Electron capture from hydrogen (n = 1) into Cl¹⁶⁺ (n = 10)

An electron in ℝ³ has H = −½Δ − 17/r_A − 1/r_B in atomic units, with A and B fixed R apart. In ξ = (r_A+r_B)/R and η = (r_B−r_A)/R, the level 10mσ of ClH¹⁷⁺ has axial angular momentum m = 0, no node in ξ and 9 nodes in η, and 11nσ has one more in η (the names are those of the united atom). How close do their energies E come for 12 ≤ R ≤ 20?

Bounds are rounded outwards (lower ones down, upper ones up). Percentages and the tables' bounds on the gap come from the printed numbers.

A's n = 10 parabolic state with n₁ = 0, n₂ = 9 has E ≈ −1.445 − 1/R − 135/(17R²) − 66.96/R³, and B's n = 1 state with n₂ = 0 has E ≈ −1/2 − 17/R. To order 1/R these uncertified curves meet at 16/(189/200) = 16.9, and with all their terms at 16.1. Their combinations have 9 + 0 = 9 or 10 nodes in η.

With E = −2p²/R², 2r_Ar_B(H−E) is the sum of X = −∂(ξ²−1)∂ + p²(ξ²−1) − 18Rξ on ξ > 1 and Y = −∂(1−η²)∂ + p²(1−η²) − 16Rη on |η| < 1. Both levels use X's lowest eigenvalue α, with Y's tenth or eleventh β. Those never coincide, so 10mσ and 11nσ can't cross. As α + β grows with p and vanishes at a level, the level is above a trial energy exactly when α + β > 0 there. On Laguerre and Legendre series, X and Y are diagonal plus a sum of squares. Dropping the squares beyond a cut gives exact floors under α and β, and zeroing the coefficients beyond it gives ceilings.
At R = 16.1 and p = 14.3, 10mσ has α ≤ −272.4 and β ≤ 272.0, so α + β ≤ −0.4, and 11nσ has α ≥ −272.5 and β ≥ 273.5, so α + β ≥ 1. In Y, 204.5(1−η²) − 257.6η crests at η = −0.63 with the value 285.6, 13.7 above 10mσ's β ≈ 271.9, so the electron has to tunnel from B to A.

At 16.1, cuts at N Laguerre and L Legendre terms give:
N | L | 10mσ | 11nσ | apart by at least | time
2 | 16 | [−7.78, −1.43] | [−4.81, −1.21] | overlap | 10 ms
2 | 18 | [−4.26, −1.55] | [−3.75, −1.34] | overlap | 10 ms
3 | 20 | [−3.02, −1.56] | [−2.31, −1.44] | overlap | 20 ms
3 | 23 | [−1.628, −1.574] | [−1.573, −1.539] | 0.001 | 10 ms
3 | 26 | [−1.5904, −1.5836] | [−1.5644, −1.5560] | 0.0192 | 20 ms
4 | 29 | [−1.5846, −1.5844] | [−1.5568, −1.5567] | 0.0276 | 20 ms

From 12 to 20 the two trade places. The last column has each one's probability (uncertified) of being on B's side of the crest in Y's potential.
R | 10mσ | 11nσ | gap ≤ | on B
12 | [−1.91, −1.90] | [−1.62, −1.61] | 0.30 | 0.59, 0.17
15 | [−1.655, −1.654] | [−1.586, −1.585] | 0.070 | 0.80, 0.17
15.7 | [−1.606, −1.605] | [−1.571, −1.570] | 0.036 | 0.63, 0.34
16.1 | [−1.58448, −1.58447] | [−1.55671, −1.55670] | 0.0278 | 0.33, 0.64
16.5 | [−1.572, −1.571] | [−1.537, −1.536] | 0.036 | 0.09, 0.88
17.5 | [−1.555, −1.554] | [−1.480, −1.479] | 0.076 | 0.01, 0.97
20 | [−1.54, −1.53] | [−1.36, −1.35] | 0.19 | <0.01, 0.99

A table says nothing between its rows, but the product RE falls as R grows, by the virial theorem. So on a stretch [x, y] the gap is at least (y × 11nσ's floor at y − x × 10mσ's ceiling at x)/y. For instance,
on [18.2, 20], (18.2×1.54 − 20×1.36)/20 ≥ 0.0414;
on [17.23, 18.2], (17.23×1.558 − 18.2×1.442)/18.2 ≥ 0.0329;
on [16.72, 17.23], (16.72×1.566 − 17.23×1.495)/17.23 ≥ 0.0246;
on [16.23, 16.43], (16.23×1.579 − 16.43×1.541)/16.43 ≥ 0.0187;
on [16.06, 16.23], (16.06×1.586 − 16.23×1.551)/16.23 ≥ 0.0183;
on [15.88, 16.06], (15.88×1.595 − 16.06×1.559)/16.06 ≥ 0.0181;
on [12.7, 14.1], (12.7×1.85 − 14.1×1.61)/14.1 ≥ 0.0563;
on [12, 12.7], (12×1.9 − 12.7×1.62)/12.7 ≥ 0.175.
12 stretches prove a gap of at least 0.0150, 23 stretches (0.5 s) prove 0.0250, and 50 stretches (1.1 s) prove 0.0273. So the least gap is in [0.0273, 0.0278], which fixes it to 1.8%; its top end is 5.6% of hydrogen's n = 1 binding energy.

The slopes of the two series differ by 16/R² − 15.9/R³ − 201/R⁴ = 0.0549 at R = 16.1. With that, Landau–Zener theory (no bound) gives even odds of capture in one passage at the radial speed π(0.0278)²/(2 ln 2 × 0.0549) = 0.032.